A sum of squares for the XY model in a field on an infinite chain of period two

Each site has a spin ½ with Pauli matrices X, Y, Z, and a string is a product of these. H is the sum of h over all shifts of the site numbers by multiples of 2. Enclose the ground-state energy per cell, e₀, for
  (a) h = 4X₁X₂ + X₂X₃ + 2Y₁Y₂ + 2Y₂Y₃ − 4Z₁ − Z₂
  (b) h = −3X₁X₂ − X₂X₃ − 2Y₁Y₂ − 2Y₂Y₃ − 3X₁ − 3X₂

Bounds are rounded outwards (lower ones down, upper ones up). Unless stated otherwise, percentages come from the rounded numbers as printed.

(a) Giving each term its own lowest eigenvalue, e₀ ≥ −14. The aim is to write the energy as a constant plus squares A†A, whose means cannot be negative. H is unchanged by shifts. Average the ground state over them, and write ≃ between operators that then have equal means. In A†A, two strings with real coefficients leave a cross term only if they commute, and a relative factor i reverses that. Take
  A₁ = 6 + 4Y₂Y₃ + 3X₃X₄ − 4Z₃ − 2iX₁Z₂Y₃
    A₁†A₁ = 81 + 48Y₂Y₃ + 36X₃X₄ − 48Z₃ + 16X₁X₂ + 12X₁Z₂Z₃X₄ + 16X₁Z₂X₃ ≃ 81 + 48Y₂Y₃ + 52X₁X₂ − 48Z₁ + 12X₁Z₂Z₃X₄ + 16X₁Z₂X₃
  A₂ = 9 + 6X₃X₄ − 8Z₃ − 3iX₂Y₃ + 6iX₃Y₄ + 2iX₁Z₂Y₃ + iX₃Z₄Y₅
    A₂†A₂ = 231 + 108X₃X₄ − 144Z₃ + 36X₂Z₃X₄ − 72Z₄ − 24X₁Z₂Z₃X₄ + 12Y₄Y₅ + 48X₂X₃ + 96Y₃Y₄ − 32X₁Z₂X₃ + 16Y₃Z₄Y₅ ≃ 231 + 108X₁X₂ − 144Z₁ + 36X₂Z₃X₄ − 72Z₂ − 24X₁Z₂Z₃X₄ + 12Y₂Y₃ + 48X₂X₃ + 96Y₁Y₂ − 32X₁Z₂X₃ + 16Y₁Z₂Y₃
  A₃ = 1 + 3X₂X₃ + 2Z₃ − iY₂X₃ + 3iY₃X₄ + 2iY₁Z₂X₃
    A₃†A₃ = 28 + 6X₂X₃ + 4Z₃ + 6Z₂ − 18X₂Z₃X₄ + 12Y₁Y₂ + 4Y₂Y₃ + 12X₃X₄ − 8Y₁Z₂Y₃ ≃ 28 + 6X₂X₃ + 4Z₁ + 6Z₂ − 18X₂Z₃X₄ + 12Y₁Y₂ + 4Y₂Y₃ + 12X₁X₂ − 8Y₁Z₂Y₃
Let W = 2A₁†A₁ + A₂†A₂ + 2A₃†A₃, and compare it with the energy term by term:
operator | coefficient in W | in 60h
X₁X₂ | 2·52 + 108 + 2·12 = 236 | 240
X₂X₃ | 48 + 2·6 = 60 | 60
Y₁Y₂ | 96 + 2·12 = 120 | 120
Y₂Y₃ | 2·48 + 12 + 2·4 = 116 | 120
Z₁ | 2·(−48) − 144 + 2·4 = −232 | −240
Z₂ | −72 + 2·6 = −60 | −60
X₁Z₂Z₃X₄ | 2·12 − 24 = 0 | 0
X₁Z₂X₃ | 2·16 − 32 = 0 | 0
X₂Z₃X₄ | 36 + 2·(−18) = 0 | 0
Y₁Z₂Y₃ | 16 + 2·(−8) = 0 | 0
1 | 2·81 + 231 + 2·28 = 449 | 0
So 60h ≃ W − 449 + 4X₁X₂ + 4Y₂Y₃ − 8Z₁. As ⟨W⟩ ≥ 0 and no string's mean exceeds 1 in size, e₀ ≥ (−449 − 4 − 4 − 8)/60 = −31/4 = −7.75.

For an upper bound, take the state (unnormalized, with Z = 1 on ↑), repeated every two sites:
  3|↑↑⟩ − 5|↑↓⟩ + 3|↓↑⟩ − |↓↓⟩ on sites 1 and 2, with ⟨X₁⟩ = 7/11, ⟨Y₁⟩ = ⟨Y₂⟩ = 0, ⟨Z₁⟩ = 6/11, ⟨X₂⟩ = ⟨X₁X₂⟩ = −9/11, ⟨Z₂⟩ = −2/11, ⟨Y₁Y₂⟩ = −6/11
A term's mean is the product of its parts' means in the blocks. This gives ⟨h⟩ = 4·(−9/11) + (−9/11)·(7/11) + 2·(−6/11) − 4·(6/11) + 2/11 = −833/121 ≤ −6.8842.

Hence −7.75 ≤ e₀ ≤ −6.8842, a gap of 13% of the trial energy's depth below the spectrum's mean (at 0). A ring of 12 sites gives −7.259 (uncertified). Of the unrounded lower bound's slack in that ring, in shares rounded to add up, the squares in turn hold 30%, 20%, 24%, and the leftover terms 26%.

(b) Term by term, e₀ ≥ −14. Average as before. Take
  A₁ = 6 − 3X₁X₂ − Y₁Y₂ − Y₂Y₃ − 3X₂
    A₁² = 56 − 36X₁X₂ − 12Y₁Y₂ − 12Y₂Y₃ − 36X₂ − 6Z₁Z₂ + 18X₁ + 2Y₁Y₃
  A₂ = 6 − 6X₄X₅ + 3Z₃Z₄ − Y₂Y₄ − Y₃Y₅
    A₂² = 83 − 72X₄X₅ + 36Z₃Z₄ − 12Y₂Y₄ − 12Y₃Y₅ + 2Y₂Y₃Y₄Y₅ ≃ 83 − 72X₂X₃ + 36Z₁Z₂ − 12Y₂Y₄ − 12Y₁Y₃ + 2Y₂Y₃Y₄Y₅
  A₃ = 2Y₂ − 9Y₃ + 2Y₄ − 9iZ₃
    A₃†A₃ = 170 − 36Y₂Y₃ + 8Y₂Y₄ − 36Y₃Y₄ − 162X₃ ≃ 170 − 36Y₂Y₃ + 8Y₂Y₄ − 36Y₁Y₂ − 162X₁
Let W = 6A₁² + A₂² + 2A₃†A₃:
operator | in W | in 72h
X₁X₂ | 6·(−36) = −216 | −216
X₂X₃ | −72 | −72
Y₁Y₂ | 6·(−12) + 2·(−36) = −144 | −144
Y₂Y₃ | 6·(−12) + 2·(−36) = −144 | −144
X₁ | 6·18 + 2·(−162) = −216 | −216
X₂ | 6·(−36) = −216 | −216
Z₁Z₂ | 6·(−6) + 36 = 0 | 0
Y₁Y₃ | 6·2 − 12 = 0 | 0
Y₂Y₄ | −12 + 2·8 = 4 | 0
Y₂Y₃Y₄Y₅ | 2 | 0
1 | 6·56 + 83 + 2·170 = 759 | 0
So 72h ≃ W − 759 − 4Y₂Y₄ − 2Y₂Y₃Y₄Y₅. Thus e₀ ≥ (−759 − 4 − 2)/72 = −85/8 = −10.625.

For an upper bound, start from the uniform mixture with X₁ = X₁X₂ = 1, repeated every two sites. With c = cos θ and s = sin θ, U = exp(iθG/2) has U†PU = cP + i·sPG if P anticommutes with G. Apply U, with all its repeats, in turn for
  G = Z₁Y₂, c₁ = 24/25, s₁ = −7/25
  G = Y₂Z₃, c₂ = 40/41, s₂ = −9/41
Only products of the fixed strings have nonzero means in the starting state, so ⟨X₁X₂⟩ = c₂² = 1600/1681, ⟨X₂X₃⟩ = c₁² = 576/625, ⟨Y₁Y₂⟩ = −s₁c₂ = 56/205, ⟨Y₂Y₃⟩ = −c₁s₂ = 216/1025, ⟨X₁⟩ = ⟨X₂⟩ = c₁c₂ = 192/205. This gives ⟨h⟩ = −3·(1600/1681) − 576/625 − 2·(56/205) − 2·(216/1025) − 3·(192/205) − 3·(192/205) ≤ −10.3643.

Hence −10.625 ≤ e₀ ≤ −10.3643, a gap of 2.5% of the trial energy's depth below the spectrum's mean (at 0). A ring of 12 sites gives −10.417. The squares hold 15%, 38%, 9%, and the leftover terms 38%.